A lower bound worked in full for thiirane (C₂H₄S) with C–S at 2.2 Å, (4e, 4o)

The model geometry is C2v, with these bond lengths in Å: C1–C2 1.48; each C–S 1.81; C1–H1, C1–H2, C2–H3, C2–H4 1.09. Angle: H1–C1–C2 118°. Dihedral: S–C1–C2–H3 −107°. From there C1–S and C2–S are set to 2.2 Å, with the other exactly given coordinates fixed. H is the Coulomb Hamiltonian of 4 electrons in the 4 natural orbitals of a ¹A₁ CASSCF/def2-SVP solution, with 14 inner orbitals (7 a₁, 1 a₂, 3 b₁, 3 b₂) kept full.

Orbitals (C2v labels; main atomic weights):
1 (b₂): mixed; S 3p 72%, C 2p 24%
2 (a₁): σ(C–S); C 2p 53%, S 3p 42%
3 (b₂): mixed; C 2p 63%, S 3p 28%
4 (a₁): σ*(C–S); S 3p 56%, C 2p 35%

With E_pq = Σ_σ a†_pσ a_qσ, and leaving out the constant energy of the nuclei and inner orbitals, H = Σ h_pq E_pq + ½ Σ (pq|rs)(E_pq E_rs − δ_qr E_ps). The integrals below, rounded to whole millihartrees (mEh), define this finite model, whose lower bounds say nothing about the continuum. Those not related to them by permutation symmetry are zero.
h₁₁ = −1401, h₂₂ = −1470, h₃₃ = −1119, h₄₄ = −1208, h₁₃ = −68, h₂₄ = 77
(11|11) = 392, (22|22) = 374, (33|33) = 384, (44|44) = 412, (11|22) = 344, (11|33) = 353, (11|44) = 368, (22|33) = 364, (22|44) = 381, (33|44) = 370
(12|12) = 39, (13|13) = 96, (14|14) = 26, (23|23) = 71, (24|24) = 105, (34|34) = 59
(11|13) = 47, (11|24) = −38, (12|14) = 8, (12|23) = −36, (12|34) = −43, (13|22) = −16, (13|24) = −85, (13|33) = −19, (13|44) = 12, (14|23) = −28, (14|34) = −18, (22|24) = 4, (23|34) = 53, (24|33) = 27, (24|44) = −29

Enclose its lowest singlet energy E by a trial state and a certificate short enough to check.

Energy bounds are rounded outwards (lower ones down, upper ones up), and floors on eigenvalues and the certificate's constant are rounded down. Gaps come from the printed energies.

The determinant Φ with occupations |2200⟩ has E₀ = 2h₁₁ + 2h₂₂ + (11|11) + (22|22) + 4(11|22) − 2(12|12) = −3678. These orthogonal functions have its spin:
E₃₁E₄₂Φ, with squared norm 4 and coupling to Φ 4(13|24) − 2(14|23) = −284
E₃₂²Φ/2, with coupling to Φ (23|23) = 71, lies −2h₂₂ + 2h₃₃ − (22|22) + (33|33) − 4(11|22) + 4(11|33) + 2(12|12) − 2(13|13) = 634 above it
E₄₂²Φ/2, with coupling to Φ (24|24) = 105
E₃₁²Φ/2, with coupling to Φ (13|13) = 96
E₃₁²E₄₂²Φ/4, with coupling to Φ 0
On Φ and these, H − E₀ has the lower triangle [0; −284, 3054; 71, 142, 634; 105, −254, 59, 684; 96, −254, 39, 0, 572; 0, −284, 26, 96, 105, 1182]. The coefficients 1, 0.08, −0.1, −0.11, −0.12, 0.04 give E ≤ −3678 − 56.0592/1.0637 ≤ −3730.70. Full CI, which is numerically exact, gives E ≤ −3741.105, so the correlation energy E₀ − E is 63.105 mEh.

On 4 electrons, H is a sum over pairs of K = (h + h′)/3 + v, where h and h′ act on the pair's two electrons and v is their repulsion. A singlet has on average 3 singlet and 3 triplet pairs. Each costs at least K's lowest eigenvalue for its spin (the D condition). The normalized pair 11 has 2×(−1401)/3 + 392 = −542.0, and 12 has (−1401 − 1470)/3 + 344 ± 39. Here are K's blocks, as rounded lower triangles, each with a floor on its eigenvalues that was proved by exact elimination.
Singlet 11, 13, 22, 24, 33, 44: [−542.0; 34.4, −391.0; 39.0, −50.9, −606.0; 11.3, −71.0, 42.0, −406.7; 96.0, −58.9, 71.0, 75.0, −362.0; 26.0, −25.5, 105.0, −4.7, 59.0, −393.3] ≥ −666.1
Singlet 12, 14, 23, 34: [−574.0; −4.3, −475.7; −74.7, −128.0, −428.0; −113.0, −28.7, 105.7, −346.7] ≥ −641.4
Triplet 12, 14, 23, 34: [−652.0; −20.3, −527.7; 2.7, 42.0, −570.0; −57.0, 7.3, 0.3, −464.7] ≥ −670.9
Triplet 13, 24: [−583.0; −15.0, −616.7] ≥ −622.5
So E ≥ −3×666.1 − 3×670.9 = −4011.0, a gap of 428% of the correlation energy.

Holes give the Q condition. The full shell has the Fock elements F₁₁ = −1401 + 392 + 2×344 − 39 + 2×353 − 96 + 2×368 − 26 = 960, F₂₂ = −1470 + 374 + 2×344 − 39 + 2×364 − 71 + 2×381 − 105 = 867, F₃₃ = −1119 + 384 + 2×353 − 96 + 2×364 − 71 + 2×370 − 59 = 1213, F₄₄ = −1208 + 412 + 2×368 − 26 + 2×381 − 105 + 2×370 − 59 = 1252, F₁₃ = 6 and F₂₄ = −31, and the energy tr(h + F) = −906. Its 4 holes have −F for h and the same repulsion, and form 3 singlet and 3 triplet pairs.
Singlet 11, 13, 22, 24, 33, 44: [−248.0; 63.6, −275.3; 39.0, −50.9, −204.0; 11.3, −71.0, 20.3, −220.3; 96.0, −29.7, 71.0, 75.0, −424.7; 26.0, −25.5, 105.0, −26.4, 59.0, −422.7] ≥ −514.7
Singlet 12, 14, 23, 34: [−226.0; −19.7, −343.3; −54.0, −128.0, −258.3; −113.0, −8.0, 90.3, −392.7] ≥ −477.6
Triplet 12, 14, 23, 34: [−304.0; −35.7, −395.3; −18.0, 42.0, −400.3; −57.0, 28.0, 15.7, −510.7] ≥ −528.3
Triplet 13, 24: [−467.3; −15.0, −430.3] ≥ −472.7
So E ≥ −906 − 3×514.7 − 3×528.3 = −4035.0, a gap of 466%.

Subtracting squares first does better. Let γ_pq = ⟨E_pq⟩ and Γ_pq,rs = Σ_στ ⟨a†_pσ a†_qτ a_sτ a_rσ⟩ = Γ_qp,sr = Γ_rs,pq in a real state, so that ⟨H⟩ = Σ h_pq γ_pq + ½ Σ (pr|qs) Γ_pq,rs. ‖B‖² is ⟨B†B⟩ summed over any spin components, P†_pq = a†_p↑a†_q↓ + a†_q↑a†_p↓ (one term if p = q), and σ_pq = a†_p σ a_q with Pauli's matrices.
s₁ = ‖P†₂₃ − 0.62P†₁₂ + 0.17P†₃₄‖² = 2.8266 − 0.3844γ₁₁ − 1.3844γ₂₂ − 1.0289γ₃₃ − 0.0289γ₄₄ + 1.24γ₁₃ − 0.34γ₂₄ + 0.3844Γ₁₂,₁₂ + 0.3844Γ₁₂,₂₁ + Γ₂₃,₂₃ + Γ₂₃,₃₂ + 0.0289Γ₃₄,₃₄ + 0.0289Γ₃₄,₄₃ − 1.24Γ₁₂,₂₃ − 1.24Γ₁₂,₃₂ − 0.2108Γ₁₂,₃₄ − 0.2108Γ₁₂,₄₃ + 0.34Γ₂₃,₃₄ + 0.34Γ₂₃,₄₃
s₂ = ‖E₂₄ − 0.95E₁₃ − 0.35E₃₁ + 0.34E₄₂‖² = 0.1225γ₁₁ + 0.1156γ₂₂ + 0.9025γ₃₃ + γ₄₄ + 1.025Γ₁₃,₃₁ + 1.1156Γ₂₄,₄₂ + 0.665Γ₁₁,₃₃ − 1.346Γ₁₂,₃₄ − 2.138Γ₁₄,₃₂ + 0.68Γ₂₂,₄₄
s₃ = ‖P†₁₁ + 0.92P†₂₂ + 0.27P†₃₃ + 0.19P†₄₄‖² = 1.9554 − γ₁₁ − 0.8464γ₂₂ − 0.0729γ₃₃ − 0.0361γ₄₄ + 0.5Γ₁₁,₁₁ + 0.4232Γ₂₂,₂₂ + 0.03645Γ₃₃,₃₃ + 0.01805Γ₄₄,₄₄ + 0.92Γ₁₁,₂₂ + 0.27Γ₁₁,₃₃ + 0.19Γ₁₁,₄₄ + 0.2484Γ₂₂,₃₃ + 0.1748Γ₂₂,₄₄ + 0.0513Γ₃₃,₄₄
s₄ = ‖σ₂₂ + 0.5σ₁₁ − 0.49σ₂₄ − 0.34σ₁₃‖² = 0.75γ₁₁ + 3γ₂₂ + 0.3468γ₃₃ + 0.7203γ₄₄ − 1.02γ₁₃ − 2.94γ₂₄ − 0.75Γ₁₁,₁₁ − Γ₁₂,₁₂ − 2Γ₁₂,₂₁ − 0.2312Γ₁₃,₁₃ − 0.1156Γ₁₃,₃₁ − 3Γ₂₂,₂₂ − 0.4802Γ₂₄,₂₄ − 0.2401Γ₂₄,₄₂ + 1.02Γ₁₁,₁₃ + 0.49Γ₁₂,₁₄ + 1.36Γ₁₂,₂₃ + 0.68Γ₁₂,₃₂ + 0.98Γ₁₂,₄₁ − 0.6664Γ₁₄,₂₃ − 0.3332Γ₁₄,₃₂ + 2.94Γ₂₂,₂₄
s₅ = ‖σ₂₃ − 0.47σ₁₄ − 0.19σ₃₂ + 0.17σ₄₁‖² = 0.0867γ₁₁ + 0.1083γ₂₂ + 3γ₃₃ + 0.6627γ₄₄ − 0.4996Γ₁₄,₁₄ − 0.2498Γ₁₄,₄₁ − 2.0722Γ₂₃,₂₃ − 1.0361Γ₂₃,₃₂ + 0.4794Γ₁₁,₄₄ − 1.0372Γ₁₂,₃₄ − 0.5186Γ₁₂,₄₃ + 2.0092Γ₁₃,₂₄ + 1.0046Γ₁₃,₄₂ + 1.14Γ₂₂,₃₃
s₆ = ‖P†₁₁ + 0.22P†₁₃ + 0.16P†₃₃‖² = 1.1224 − 1.0484γ₁₁ − 0.074γ₃₃ − 0.5104γ₁₃ + 0.5Γ₁₁,₁₁ + 0.0484Γ₁₃,₁₃ + 0.0484Γ₁₃,₃₁ + 0.0128Γ₃₃,₃₃ + 0.44Γ₁₁,₁₃ + 0.16Γ₁₁,₃₃ + 0.0704Γ₁₃,₃₃
s₇ = ‖P†₁₂ − 0.45P†₁₄ − 0.2P†₃₄‖² = 2.485 − 1.2025γ₁₁ − γ₂₂ − 0.04γ₃₃ − 0.2425γ₄₄ − 0.18γ₁₃ + 0.9γ₂₄ + Γ₁₂,₁₂ + Γ₁₂,₂₁ + 0.2025Γ₁₄,₁₄ + 0.2025Γ₁₄,₄₁ + 0.04Γ₃₄,₃₄ + 0.04Γ₃₄,₄₃ − 0.9Γ₁₂,₁₄ − 0.4Γ₁₂,₃₄ − 0.9Γ₁₂,₄₁ − 0.4Γ₁₂,₄₃ + 0.18Γ₁₄,₃₄ + 0.18Γ₁₄,₄₃
s₈ = ‖P†₂₂ − 0.17P†₁₃ + 0.16P†₄₄ + 0.12P†₃₃‖² = 1.0978 − 0.0289γ₁₁ − γ₂₂ − 0.0433γ₃₃ − 0.0256γ₄₄ + 0.0408γ₁₃ + 0.0289Γ₁₃,₁₃ + 0.0289Γ₁₃,₃₁ + 0.5Γ₂₂,₂₂ + 0.0072Γ₃₃,₃₃ + 0.0128Γ₄₄,₄₄ − 0.34Γ₁₃,₂₂ − 0.0408Γ₁₃,₃₃ − 0.0544Γ₁₃,₄₄ + 0.12Γ₂₂,₃₃ + 0.16Γ₂₂,₄₄ + 0.0192Γ₃₃,₄₄
s₉ = ‖E₁₄ − 0.88E₄₃ + 0.74E₂₁ + 0.27E₁₂‖² = 0.5476γ₁₁ + 0.0729γ₂₂ + 0.7744γ₃₃ + γ₄₄ + 0.54γ₂₄ + 0.6205Γ₁₂,₂₁ + Γ₁₄,₄₁ + 0.7744Γ₃₄,₄₃ + 0.3996Γ₁₁,₂₂ + 1.48Γ₁₁,₂₄ + 0.54Γ₁₂,₄₁ − 0.4752Γ₁₃,₂₄ − 1.76Γ₁₃,₄₄ − 1.3024Γ₁₄,₂₃
s₁₀ = ‖E₁₄ − 0.96E₂₁ + 0.53E₁₂ + 0.49E₄₃‖² = 0.9216γ₁₁ + 0.2809γ₂₂ + 0.2401γ₃₃ + γ₄₄ + 1.06γ₂₄ + 1.2025Γ₁₂,₂₁ + Γ₁₄,₄₁ + 0.2401Γ₃₄,₄₃ − 1.0176Γ₁₁,₂₂ − 1.92Γ₁₁,₂₄ + 1.06Γ₁₂,₄₁ + 0.5194Γ₁₃,₂₄ + 0.98Γ₁₃,₄₄ − 0.9408Γ₁₄,₂₃

In ⟨H⟩ − 66.4s₁ − 79s₂ − 43s₃ − 19s₄ − 13s₅ − 68.1s₆ − 37.5s₇ − 183.1s₈ − 18s₉ − 12s₁₀, these coefficients change:
constant: −2.8266×66.4 − 1.9554×43 − 1.1224×68.1 − 2.485×37.5 − 1.0978×183.1 ≥ −642.4
γ₁₁: −1401 + 0.3844×66.4 − 0.1225×79 + 43 − 0.75×19 − 0.0867×13 + 1.0484×68.1 + 1.2025×37.5 + 0.0289×183.1 − 0.5476×18 − 0.9216×12 ≈ −1256.67
γ₂₂: −1470 + 1.3844×66.4 − 0.1156×79 + 0.8464×43 − 3×19 − 0.1083×13 + 37.5 + 183.1 − 0.0729×18 − 0.2809×12 ≈ −1193.3
γ₃₃: −1119 + 1.0289×66.4 − 0.9025×79 + 0.0729×43 − 0.3468×19 − 3×13 + 0.074×68.1 + 0.04×37.5 + 0.0433×183.1 − 0.7744×18 − 0.2401×12 ≈ −1166.79
γ₄₄: −1208 + 0.0289×66.4 − 79 + 0.0361×43 − 0.7203×19 − 0.6627×13 + 0.2425×37.5 + 0.0256×183.1 − 18 − 12 ≈ −1322.05
γ₁₃: −136 − 1.24×66.4 + 1.02×19 + 0.5104×68.1 + 0.18×37.5 − 0.0408×183.1 ≈ −164.92
γ₂₄: 154 + 0.34×66.4 + 2.94×19 − 0.9×37.5 − 0.54×18 − 1.06×12 ≈ 176.25
Γ₁₁,₁₁: 196 − 0.5×43 + 0.75×19 − 0.5×68.1 = 154.7
Γ₁₂,₁₂: 344 − 0.3844×66.4 + 19 − 37.5 ≈ 299.98
Γ₁₂,₂₁: 39 − 0.3844×66.4 + 2×19 − 37.5 − 0.6205×18 − 1.2025×12 ≈ −11.62
Γ₁₃,₁₃: 353 + 0.2312×19 − 0.0484×68.1 − 0.0289×183.1 ≈ 348.81
Γ₁₃,₃₁: 96 − 1.025×79 + 0.1156×19 − 0.0484×68.1 − 0.0289×183.1 ≈ 8.63
Γ₁₄,₁₄: 368 + 0.4996×13 − 0.2025×37.5 ≈ 366.9
Γ₁₄,₄₁: 26 + 0.2498×13 − 0.2025×37.5 − 18 − 12 ≈ −8.35
Γ₂₂,₂₂: 187 − 0.4232×43 + 3×19 − 0.5×183.1 ≈ 134.25
Γ₂₃,₂₃: 364 − 66.4 + 2.0722×13 ≈ 324.54
Γ₂₃,₃₂: 71 − 66.4 + 1.0361×13 ≈ 18.07
Γ₂₄,₂₄: 381 + 0.4802×19 ≈ 390.12
Γ₂₄,₄₂: 105 − 1.1156×79 + 0.2401×19 ≈ 21.43
Γ₃₃,₃₃: 192 − 0.03645×43 − 0.0128×68.1 − 0.0072×183.1 ≈ 188.24
Γ₃₄,₃₄: 370 − 0.0289×66.4 − 0.04×37.5 ≈ 366.58
Γ₃₄,₄₃: 59 − 0.0289×66.4 − 0.04×37.5 − 0.7744×18 − 0.2401×12 ≈ 38.76
Γ₄₄,₄₄: 206 − 0.01805×43 − 0.0128×183.1 ≈ 202.88
Γ₁₁,₁₃: 94 − 1.02×19 − 0.44×68.1 ≈ 44.66
Γ₁₁,₂₂: 39 − 0.92×43 − 0.3996×18 + 1.0176×12 ≈ 4.46
Γ₁₁,₂₄: 16 − 1.48×18 + 1.92×12 = 12.4
Γ₁₁,₃₃: 96 − 0.665×79 − 0.27×43 − 0.16×68.1 ≈ 20.96
Γ₁₁,₄₄: 26 − 0.19×43 − 0.4794×13 ≈ 11.6
Γ₁₂,₁₄: −76 − 0.49×19 + 0.9×37.5 = −51.56
Γ₁₂,₂₃: −72 + 1.24×66.4 − 1.36×19 ≈ −15.5
Γ₁₂,₃₂: −32 + 1.24×66.4 − 0.68×19 ≈ 37.42
Γ₁₂,₃₄: −170 + 0.2108×66.4 + 1.346×79 + 1.0372×13 + 0.4×37.5 ≈ −21.19
Γ₁₂,₄₁: 16 − 0.98×19 + 0.9×37.5 − 0.54×18 − 1.06×12 = 8.69
Γ₁₂,₄₃: −56 + 0.2108×66.4 + 0.5186×13 + 0.4×37.5 ≈ −20.26
Γ₁₃,₂₂: −72 + 0.34×183.1 ≈ −9.75
Γ₁₃,₂₄: −86 − 2.0092×13 + 0.4752×18 − 0.5194×12 ≈ −109.8
Γ₁₃,₃₃: −38 − 0.0704×68.1 + 0.0408×183.1 ≈ −35.32
Γ₁₃,₄₂: −56 − 1.0046×13 ≈ −69.06
Γ₁₃,₄₄: −36 + 0.0544×183.1 + 1.76×18 − 0.98×12 ≈ −6.12
Γ₁₄,₂₃: −86 + 0.6664×19 + 1.3024×18 + 0.9408×12 ≈ −38.61
Γ₁₄,₃₂: −170 + 2.138×79 + 0.3332×19 ≈ 5.23
Γ₁₄,₃₄: 24 − 0.18×37.5 = 17.25
Γ₁₄,₄₃: −36 − 0.18×37.5 = −42.75
Γ₂₂,₂₄: 8 − 2.94×19 = −47.86
Γ₂₂,₃₃: 71 − 0.2484×43 − 1.14×13 − 0.12×183.1 ≈ 23.53
Γ₂₂,₄₄: 105 − 0.68×79 − 0.1748×43 − 0.16×183.1 ≈ 14.47
Γ₂₃,₃₄: 106 − 0.34×66.4 ≈ 83.42
Γ₂₃,₄₃: 54 − 0.34×66.4 ≈ 31.42
Γ₃₃,₄₄: 59 − 0.0513×43 − 0.0192×183.1 ≈ 53.28
Sharing each, unrounded, among its equal moments gives new integrals, and a new K.
Singlet 11, 13, 22, 24, 33, 44: [−528.38; −7.30, −450.38; 4.46, −6.89, −527.03; 8.77, −89.43, 7.70, −426.90; 20.96, −63.85, 23.53, 74.95, −401.37; 11.60, −4.33, 14.47, 0.53, 53.28, −475.61] ≥ −532.27
Singlet 12, 14, 23, 34: [−528.30; 7.94, −501.02; −16.53, −16.69, −444.09; −20.72, −40.24, 86.80, −424.27] ≥ −532.29
Triplet 12, 14, 23, 34: [−505.06; −0.75, −484.32; 1.03, −21.92, −480.23; −0.46, 2.51, −3.37, −501.79] ≥ −505.15
Triplet 13, 24: [−467.65; −20.37, −469.76] ≥ −489.11
So E ≥ −642.4 − 3×532.29 − 3×505.15 = −3754.72, a gap of 22%, and with the short trial state −3754.72 ≤ E ≤ −3730.70.

What each square buys, with the weights optimized afresh each time:
square | E ≥ with those up to it | E ≥ with all but it
s₁ | −3952 | −3843.2
s₂ | −3871.7 | −3880.8
s₃ | −3845.4 | −3806.2
s₄ | −3816.6 | −3802.4
s₅ | −3809.5 | −3765.0
s₆ | −3806.6 | −3783.6
s₇ | −3791.2 | −3790.7
s₈ | −3775.0 | −3782.9
s₉ | −3770.0 | −3774.0
s₁₀ | −3753.8 | −3770.0

A semidefinite program over all squares of aa, a†a† and a†a (DQG) certifies −3743.90 (a gap of 4.4%, in 0.03 s). Adding T1 and T2′, the sums of two squares of cubic operators whose three-electron terms cancel, gives −3741.222 (a gap of 0.19%, in 0.08 s).